Temple's bound by hand for the lowest S level of charges −1, −1, +4 with masses 3, 1, 27

Particles 1, 2 and 3 have charges −1, −1, +4 and masses 3, 1, 27, and move in continuous space. With ħ = 1,
H = p₁²/6 + p₂²/2 + p₃²/54 − 4/r₁ − 4/r₂ + 1/r₁₂,
where r₁ and r₂ are measured from particle 3 and p₃ = −p₁ − p₂.
The S sector has L = 0 and even parity. Its continuum starts at E∞ = −21.6, the 1s energy of the pair (1, 3), whose reduced mass is 2.7. Enclose its lowest level E₁ with a single exponential, relative to the binding energy B = E∞ − E₁.

Bounds are rounded outwards (lower ones down, upper ones up). Gaps and the final percentages come from the printed numbers.

Removing the recoil. Particle 3's kinetic energy and a share of particle 1's attraction form a hydrogenic problem, so p₃²/54 − 0.4/r₁ ≥ −27 × 0.4²/2. That leaves an atom with a fixed centre:
H ≥ H′ = p₁²/6 + p₂²/2 − 3.6/r₁ − 4/r₂ + 1/r₁₂ − 2.16

The next level. Removing the positive term 1/r₁₂ lowers the first levels to −29.6 (1s1s), −23.6 (1s2s) and −22.488… (1s3s). On 1s1s and 1s2s, r₁₂ has the matrix D ≈ [0.4059, −0.1337; −0.1337, 1.508], and by Cauchy–Schwarz 1/r₁₂ is at least the operator that is D⁻¹ on them and 0 elsewhere (Bazley's projection). Adding D⁻¹ to their energies gives [−27.062, 0.225; 0.225, −22.917], with eigenvalues −27.074 and −22.905. 1s3s and the higher states stay put, so, rounding down, E₂ ≥ −22.91. With no level in between, (H − E₁)(H + 22.91) ≥ 0, which is Temple's E₁ ≥ ⟨H⟩ − σ²/(−22.91 − ⟨H⟩) for a state with ⟨H⟩ < −22.91 and variance σ².

An uncorrelated function. Take φ = exp(−10.8r₁ − 3.4r₂), with θᵢ the angle at particle i:
Hφ/φ ≈ −27.5941 − 64/(135r₂) + 1/r₁₂ − 1.36 cos θ₃.
Here ⟨1/r₂⟩ = 3.4, ⟨1/r₁₂⟩ ≈ 3.0568 and ⟨cos θ₃⟩ = 0, so ⟨H⟩ ≈ −27.5941 − 1.6119 + 3.0568 = −26.1492, which rounds up to −26.149. Also ⟨1/r₁₂²⟩ ≈ 16.822, ⟨1/r₂²⟩ = 23.12, ⟨1/(r₂r₁₂)⟩ = 78030/5041, ⟨cos² θ₃⟩ = 1/3 and ⟨cos θ₃/r₁₂⟩ ≈ 0.47091. The covariances of 1/r₂, 1/r₁₂ and cos θ₃ are
[11.56, 5.086, 0; 5.086, 7.478, 0.4709; 0, 0.4709, 0.3333].
Weighted by the coefficients in Hφ/φ, the diagonal gives 2.598 + 7.478 + 0.616 and the cross terms −6.103, so σ² ≈ 4.589. Subtracting 4.589/3.239 gives −27.566 ≤ E₁ ≤ −26.149.

A correlated function. Take φ = exp(−10.8r₁ − 3.6r₂ + 0.35r₁₂):
Hφ/φ ≈ −28.40167 − 4/(15r₂) + 8/(15r₁₂) + 1.26 cos θ₁ + 1.26 cos θ₂ − 1.44 cos θ₃.
Here ⟨1/r₂⟩ ≈ 3.28329, ⟨1/r₁₂⟩ ≈ 2.90762, ⟨cos θ₁⟩ ≈ 0.301632, ⟨cos θ₂⟩ ≈ 0.904896 and ⟨cos θ₃⟩ ≈ −0.0293253, so ⟨H⟩ ≈ −28.40167 − 0.87554 + 1.55073 + 0.38006 + 1.14017 + 0.04223 = −26.16402, which rounds up to −26.164. The covariances of 1/r₂, 1/r₁₂, cos θ₁, cos θ₂ and cos θ₃ are
[11.02, 4.765, 0.4412, −0.3466, 0.01123; 4.765, 6.652, −0.08345, −0.2503, 0.4412; 0.4412, −0.08345, 0.3054, −0.02318, −0.2764; −0.3466, −0.2503, −0.02318, 0.04250, −0.03209; 0.01123, 0.4412, −0.2764, −0.03209, 0.3314].
Weighted by the coefficients in Hφ/φ, the diagonal gives 0.7836 + 1.8921 + 0.4849 + 0.0675 + 0.6872 and the cross terms −1.4907, so σ² ≈ 2.425. Subtracting 2.425/3.254 gives −26.910 ≤ E₁ ≤ −26.164.

For scale, a separate calculation with 91 Hylleraas terms gives −26.21705 ≤ E₁ ≤ −26.21693, whose upper end gives B ≈ 4.62. These are several choices of exp(−αr₁ − βr₂ + γr₁₂), some tuned on a coarse grid:
choice | α, β, γ | E₁ ≤ | σ² | E₁ ≥ | gap/B
hydrogenic | 10.8, 27/7, 0 | −25.921 | 8.12 | −28.62 | 0.58
tuned for ⟨H⟩ at γ = 0 | 10.6, 3.2, 0 | −26.187 | 5.022 | −27.720 | 0.33
tuned for Temple at γ = 0 | 10.8, 3.4, 0 | −26.149 | 4.589 | −27.566 | 0.31
tuned for ⟨H⟩ | 10.8, 3.2, 0.1 | −26.1939 | 3.715 | −27.326 | 0.25
tuned for Temple | 10.8, 3.6, 0.35 | −26.164 | 2.425 | −26.910 | 0.16
exact cusps | 10.8, 27/7, 0.75 | −26.080 | 5.5223 | −27.823 | 0.38

One more term, ψ = (1 + t f) exp(−10.8r₁ − 3.6r₂ + 0.35r₁₂), with t chosen for the lower bound:
f | t | E₁ ≤ | σ² | E₁ ≥ | gap/B
r₁₂² | −0.22 | −26.116 | 2.00 | −26.740 | 0.14
r₁r₂ cos θ₃ | 0.77 | −26.194 | 1.183 | −26.555 | 0.078
r₂² | 0.52 | −26.136 | 2.201 | −26.819 | 0.15
The table leaves out f = r₁₂, (r₁ − r₂)², r₁r₂, r₁, r₂ and (r₁₂ − r₂), each of which removes under 3% of the lower bound's error. For f = r₁r₂ cos θ₃, in Lehmann's form, E₁ ≥ −22.91 + ‖(H + 22.91)ψ‖²/⟨ψ|H + 22.91|ψ⟩ ≈ −22.91 − (13.013 − 2.7447t + 1.7580t²)/(3.2540 + 0.073401t − 0.057488t²), which at t = 0.77 is at least −26.555.

Measured from −26.21693, that function's upper bound is 0.50% of B higher and its lower bound 7.3% lower, against 73% without repulsion. Bazley's small matrix itself gives E₁ ≥ −27.08, which is 19% lower.